Magnetization steps of spins 1/2 on a polyhedron of 12 triangles and 12 quadrilaterals

All 20 sites have spin s = 1/2. H = Σ J Sᵢ·Sⱼ over 42 bonds:
J = 1 on the path 1–2–…–20, 1–4, 1–6, 1–8, 2–9, 2–16, 3–17, 3–18, 4–18, 5–18, 5–20, 6–14, 7–10, 7–13, 8–10, 9–11, 10–12, 10–13, 11–16, 12–15, 14–20, 15–19, 17–19, 18–20
Bound the lowest energy E(S) of each total spin. With M the total Sᶻ, which M are provably the ground state's in H − hM?

Bounds on E(S) are rounded outwards (lower ones down, upper ones up), and the largest ε is rounded up. Gaps come from the printed bounds.

The polarized state has E(10) = 42×0.25 = 10.5. A magnon Σ uᵢS⁻ᵢ lowers this by ε if εuᵢ = Σⱼ J sⱼ(uᵢ − uⱼ). Here Σⱼ J sⱼ is 2 on {1…9,11…17,19,20} and 3 on {10,18}, which leads to ε(ε − 3/2)²(ε − 5/2)²(ε − 3)(ε² − 4ε + 3/2)(ε² − 3ε + 7/4)²(ε² − 5ε + 5)(ε² − 5ε + 23/4)²(ε² − 6ε + 17/2) = 0. The largest ε is the top root of ε² − 6ε + 17/2, just under 3.7072. Magnons are bosons whose hard cores and SᶻSᶻ repulsion (J > 0) only raise the energy, so E(10 − k) ≥ 10.5 − 3.7072k, and ε is the saturation field.

For S = 3, split H − (3/2)M into solvable pieces and their symmetry images, whose minima add up to a lower bound. S(A) sums the spins on the sites A, and a ⊗ b → c gives the sizes of two spins and of their sum. M′ is a piece's own M:
  (1/8) S₃·S₄ − (1/8)M′ is least at 1/2 ⊗ 1/2 → 0: (1/8)×(−3/4) − (1/8)×0 = −3/32 [12 images]
  (1/8) S₁·S(4,8) is least at 1/2 ⊗ 1 → 1/2: (1/8)×(−1) = −1/8; likewise S₂·S(3,9), S₆·S(5,7), S₁₄·S(13,20), S₁₅·S(12,19) and S₁₆·S(11,17)
  (1/8) S₁·S(2,4,6,8) is least at 1/2 ⊗ 2 → 3/2: (1/8)×(−3/2) = −3/16 [6 images]
  (1/4) S(3,4,18)² − (1/4)M′ is least at spin 1/2: (1/4)×(3/4) − (1/4)×(1/2) = 1/16 [12 images]
  (3/8) S(1,3)·S(2,4) − (3/8)M′ is least at 1 ⊗ 1 → 0: (3/8)×(−2) − (3/8)×0 = −3/4 [12 images]
Bonds in several pieces get their full J: 2×3/8 + 2×1/8 = 1 on 1–2, 1–4; 1/2 + 3/8 + 1/8 = 1 on 3–4; 2×1/2 = 1 on 3–18 (and bonds equivalent by symmetry). The pieces' fields total 4×3/8 = 3/2 on 1, 2, 6, 14, 15, 16; 2×3/8 + 2×1/4 + 2×1/8 = 3/2 on 3, 4, 5, 7, 8, 9, 11, 12, 13, 17, 19, 20; 6×1/4 = 3/2 on 10, 18. Subtract the squares' s(s+1) terms, 27/4. The sum is −12×3/32 − 6×1/8 − 6×3/16 + 12×1/16 − 12×3/4 − 27/4 = −18, so at M = S, E(S) ≥ −18 + (3/2)S.

A moment bound minimizes ⟨H⟩ requiring only ⟨O†O⟩ ≥ 0 for spin polynomials O of a given degree, and that S² acts as S(S+1) in the moments used. From degree 2 it also uses two facts about a sector's lowest state: ⟨[H, Sᵢ·Sⱼ×Sₖ]⟩ = 0, and ⟨[O, [H, O]]⟩ ≥ 0 for O = Σ c Sᵢ·Sⱼ. At S = 3 the sizes are 18 (<0.1 s) and 742 (2 s) moments. Certified bounds on E(S), with the pieces retuned for each S:
S | multiplets | magnons ≥ | pieces ≥ | degree 1 ≥ | degree 2 ≥ | trial ≤
9 | 19 | 6.792 | 6.272 | −7.143 | 6.705 | 6.793
8 | 170 | 3.085 | 2.045 | −10.453 | 3.029 | 3.300
7 | 950 | −0.622 | −1.853 | −13.395 | −0.376 | −0.014
6 | 3705 | −4.329 | −5.559 | −15.969 | −3.374 | −3.006
5 | 10,659 | −8.036 | −9.265 | −18.166 | −5.887 | −5.440
4 | 23,256 | −11.744 | −11.764 | −19.977 | −7.982 | −7.461
3 | 38,760 | −15.451 | −13.500 | −21.410 | −9.666 | −9.132
2 | 48,450 | −19.158 | −14.250 | −22.468 | −10.922 | −10.441
1 | 41,990 | −22.865 | −14.250 | −23.155 | −11.716 | −11.361
0 | 16,796 | −26.572 | −14.250 | −23.461 | −11.968 | −11.595

Relative to the spectrum's width, about 10.5 + 11.595 = 22.095, the worst gaps to the trial energies are 68% for magnons (at S = 0), 20% for pieces (at S = 3), 63% for degree 1 (at S = 9) and 2.4% for degree 2 (at S = 3).

M = S is lowest wherever its trial energy − hS is below the lower bound − hS′ of every other spin S′. That proves no step below saturation.